Temple and Schur bounds for Fe₅ as a triangular bipyramid

All 5 sites are Fe³⁺ (s = 5/2). H = Σ J Sᵢ·Sⱼ over 9 bonds (model values, cm⁻¹):
J = 50 on 1–5, 2–4, 2–5, 3–4, 3–5
J = 45 on 1–4
J = 10 on 1–2, 1–3, 2–3
Bound E(S), the lowest energy of total spin S, and find the ground state's spin.

Bounds are rounded outwards (lower ones down, upper ones up), and the squared elements w and the terms of Schur's sum are rounded up. Errors and differences come from the printed numbers.

With S(…) summing spins, H is H₀ = 10 S₁·S₃ + 10 S(1,3)·S₂ + 50 S(1,2,3)·S(4,5) plus V = −5 S₁·S₄. If S(1,3), S(1,2,3) and S(4,5) have spins a, b and c, H₀ has Kambe's levels ε = −20 b(b+1) − 25 c(c+1) + 25 S(S+1) − 131.25. Also −5 S₁·S₄ ≥ −5×(5/2)×(5/2) = −31.25.

By Weyl, a sector's nth level is at least its nth ε − 31.25; ρ is this bound for n = 2. Its first Kambe state has ⟨H⟩ = η ≥ E, where each bond of V adds J × projection factors × the dot product of the groups it joins. V's squared elements w to other states follow from 6j symbols, and only nonzero ones are listed. Temple gives E ≥ η − Σw/(ρ − η) if η < ρ. The Schur complement gives E ≥ L if L < ρ and Σ w/(ε − 31.25 − L) ≤ η − L.

S = 5/2, 111 multiplets: (a, b, c) = (5, 15/2, 5) at ε = −1937.5, (4, 13/2, 5) at −1637.5, (5, 13/2, 5) at −1637.5, (4, 13/2, 4) at −1387.5, …
  η = −1937.5 − 5×(1/3)×(1/2)×(−85/2) = −22825/12, between −1902.0834 and −1902.0833, and ρ = −1668.75.
  To (4, 13/2, 5) at −1637.5: w = 5²×25/42 < 14.89
  To (5, 13/2, 5) at −1637.5: w = 5²×25/126 < 4.961
  To (4, 13/2, 4) at −1387.5: w = 5²×25/14 < 44.65
  To (5, 13/2, 4) at −1387.5: w = 5²×25/42 < 14.89
  Temple: E ≥ −1902.0834 − 79.391/233.3333 ≥ −1902.424.
  Schur: L = −1902.292 works, as 14.89/233.542 + 4.961/233.542 + 44.65/483.542 + 14.89/483.542 ≤ 0.0638 + 0.0213 + 0.0924 + 0.0308 = 0.2083 ≤ 0.2086.

S = 3/2, 84 multiplets: (a, b, c) = (4, 13/2, 5) at ε = −1762.5, (5, 13/2, 5) at −1762.5, (3, 11/2, 5) at −1502.5, (4, 11/2, 5) at −1502.5, …
  η = −1762.5 − 5×(4/13)×(1/2)×(−75/2) = −45075/26, between −1733.6539 and −1733.6538. The lowest ε is degenerate, so Weyl's E ≥ −1793.75 stands.

S = 7/2, 120 multiplets: (a, b, c) = (5, 15/2, 5) at ε = −1762.5, (5, 15/2, 4) at −1512.5, (4, 13/2, 5) at −1462.5, (5, 13/2, 5) at −1462.5, …
  η = −1762.5 − 5×(1/3)×(1/2)×(−39) = −1730, and ρ = −1543.75.
  To (5, 15/2, 4) at −1512.5: w = 5²×119/144 < 20.6598
  To (4, 13/2, 5) at −1462.5: w = 5²×153/112 < 34.1518
  To (5, 13/2, 5) at −1462.5: w = 5²×51/112 < 11.384
  To (4, 13/2, 4) at −1212.5: w = 5²×34/21 < 40.4762
  To (5, 13/2, 4) at −1212.5: w = 5²×34/63 < 13.4921
  Temple: E ≥ −1730 − 120.1639/186.25 ≥ −1730.646.
  Schur: L = −1730.414 works, as 20.6598/186.664 + 34.1518/236.664 + 11.384/236.664 + 40.4762/486.664 + 13.4921/486.664 ≤ 0.11068 + 0.144306 + 0.048102 + 0.083171 + 0.027724 = 0.413983 ≤ 0.414.

Diagonalization certifies −1902.264456 ≤ E(5/2) ≤ −1902.264455. Errors from that upper end, relative to η − E ≈ −1902.0833 + 1902.264455 = 0.181155, with Schur and Ritz keeping the lowest Kambe states exactly:
  Weyl: ≥ −1968.75 (36701%)
  Temple: ≥ −1902.424 (88%)
  1 state: ≥ −1902.292 (15%), ≤ −1902.0833 (100%)
  3 states: ≥ −1902.277 (6.9%), ≤ −1902.151 (63%)
  5 states: ≥ −1902.264463 (<0.01%), ≤ −1902.26431 (0.080%)

For other spins Weyl gives E(1/2) ≥ −1608.75 from (3, 11/2, 5), E(9/2) ≥ −1568.75 from (5, 15/2, 5), E(11/2) ≥ −1293.75 from (5, 15/2, 5), and no less for the rest. So S = 5/2 is lowest, by between −1793.75 + 1902.264455 = 108.514455 and −1733.6538 + 1902.264456 = 168.610656 cm⁻¹.